Building the Kantorovich potential of five atoms on 12 sites of a simple cubic lattice

A finite lattice model has five atoms, at most one per site. The sites are A (1,1,0), B (0,0,1), C (1,0,1), D (2,0,1), E (0,1,1), F (1,1,1), G (0,0,2), H (0,1,2), J (1,1,2), K (1,1,3), L (1,1,4), M (1,1,5). The soft-core pair energy 200/(1 + r⁶/27) is rounded to w = 193, 154, 100, 59, 36, 22, 7, 5, 4, 1, 1, 1, 0 at squared distances r² = 1, 2, 3, 4, 5, 6, 9, 10, 11, 16, 17, 18, 25. The mean occupations are ρ = A 0.3, B 0.4, C 0.5, D 0.3, E 0.5, F 0.5, G 0.5, H 0.5, J 0.6, K 0.5, L 0.3, M 0.1. A plan is a mixture of configurations (lists of occupied sites) with these means, and V is the least mean repulsion of any plan. No quantum state with these occupations has less.

The pair energies are
    B   C   D   E   F   G   H   J   K   L   M
A 100 154 100 154 193  22  36  59   7   1   0
B     193  59 193 154 193 154 100  22   4   1
C         193 154 193 154 100 154  36   5   1
D              36 154  36  22 100  22   4   1
E                 193 154 193 154  36   5   1
F                     100 154 193  59   7   1
G                         193 154 100  22   4
H                             193 154  36   5
J                                 193  59   7
K                                     193  59
L                                         193

Given any potential u on the sites, call a configuration's repulsion minus its sum of u its net energy. If c is the lowest of the 792 net energies, averaging gives V ≥ c + Σ u_i ρ_i. Start from the Hartree potential Σ_{j≠i} w_ij ρ_j, rounded: u = A 389, B 564, C 594, D 346, E 593, F 633, G 545, H 603, J 627, K 390, L 192, M 98. The lowest is ABHJL, with c = 742 − 389 − 564 − 603 − 627 − 192 = −1633, so V ≥ −1633 + 2568.7 = 935.7.

If every lowest configuration has at most k atoms in a set S, but ρ(S) > k, raising u on S by δ gains δ(ρ(S) − k), until a fuller configuration ties. Each step scans many sets for an S with a large gain. It lists the configurations that are lowest, then one that ties with them soonest and its present net energy.
1. S = CEFJ has ρ = 2.1 but gets 1 from ABHJL. DEFGK has 2 there, at 890 − 346 − 593 − 633 − 545 − 390 = −1617, so δ = 16. Now u = (389, 564, 610, 346, 609, 649, 545, 603, 643, 390, 192, 98), c = −1649, V ≥ 953.3.
2. S = ABCEFGJ has ρ = 3.3 but gets 3 from ABHJL, DEFGK. CEFGK has 4 there, at 1179 − 610 − 609 − 649 − 545 − 390 = −1624, so δ = 25. Now u = (414, 589, 635, 346, 634, 674, 570, 603, 668, 390, 192, 98), c = −1724, V ≥ 960.8.
3. S = FHJK has ρ = 2.1 but gets 2 from ABHJL, CEFGK, DEFGK. CFHJL has 3 there, at 1094 − 635 − 674 − 603 − 668 − 192 = −1678, so δ = 46. Now u = (414, 589, 635, 346, 634, 720, 570, 649, 714, 436, 192, 98), c = −1816, V ≥ 965.4.
4. S = BCDGJ has ρ = 2.3 but gets 2 from ABHJL, CEFGK, CFHJL, DEFGK. BDEJK has 3 there, at 915 − 589 − 346 − 634 − 714 − 436 = −1804, so δ = 12. Now u = (414, 601, 647, 358, 634, 720, 582, 649, 726, 436, 192, 98), c = −1840, V ≥ 969.
5. S = EGHJ has ρ = 2.1 but gets 2 from ABHJL, BDEJK, CEFGK, CFHJL, DEFGK. ADGHJ has 3 there, at 915 − 414 − 358 − 582 − 649 − 726 = −1814, so δ = 26. Now u = (414, 601, 647, 358, 660, 720, 608, 675, 752, 436, 192, 98), c = −1892, V ≥ 971.6.
6. S = BCDEGHLM has ρ = 3.1 but gets 3 from ABHJL, ADGHJ, BDEJK, CEFGK, CFHJL, DEFGK. CFGHL has 4 there, at 964 − 647 − 720 − 608 − 675 − 192 = −1878, so δ = 14. Now u = (414, 615, 661, 372, 674, 720, 622, 689, 752, 436, 206, 112), c = −1934, V ≥ 973.
7. S = M has ρ = 0.1 but gets none from ABHJL, ADGHJ, BDEJK, CEFGK, CFGHL, CFHJL, DEFGK. CFHJM has 1 there, at 1001 − 661 − 720 − 689 − 752 − 112 = −1933, so δ = 1. Now u = (414, 615, 661, 372, 674, 720, 622, 689, 752, 436, 206, 113), c = −1934, V ≥ 973.1.

The lowest configurations can now be mixed into ρ, and such a plan attains the bound:
probability | configuration | repulsion | sum of u
0.3 | CEFGK | 154 + 193 + 154 + 36 + 193 + 154 + 36 + 100 + 59 + 100 = 1179 | 3113
0.2 | ABHJL | 100 + 36 + 59 + 1 + 154 + 100 + 4 + 193 + 36 + 59 = 742 | 2676
0.2 | BDEJK | 59 + 193 + 100 + 22 + 36 + 100 + 22 + 154 + 36 + 193 = 915 | 2849
0.1 | ADGHJ | 100 + 22 + 36 + 59 + 36 + 22 + 100 + 193 + 154 + 193 = 915 | 2849
0.1 | CFGHL | 193 + 154 + 100 + 5 + 100 + 154 + 7 + 193 + 22 + 36 = 964 | 2898
0.1 | CFHJM | 193 + 100 + 154 + 1 + 154 + 193 + 1 + 193 + 5 + 7 = 1001 | 2935
Hence V = 0.3·1179 + 0.2·742 + 0.2·915 + 0.1·915 + 0.1·964 + 0.1·1001 = 973.1, which is 310.88 below the mean field, Σ_{i<j} w_ij ρ_i ρ_j = 1283.98. Relative to that 310.88, the gap was 12% initially, 4.0% after step 2, 1.3% after step 4 and 0.032% after step 6.

A state with this density exceeds V by its mean net energy above c. The next configurations are EFGJL (1 above), BFGJL (5 above), CEHJL (5 above), ABHJM (6 above), BFHJL (6 above) and BFHJM (7 above), which ties with one other. So any state with this density, quantum or classical, whose repulsion is at most 973.2 has at least 90% of its probability on the eight lowest ones.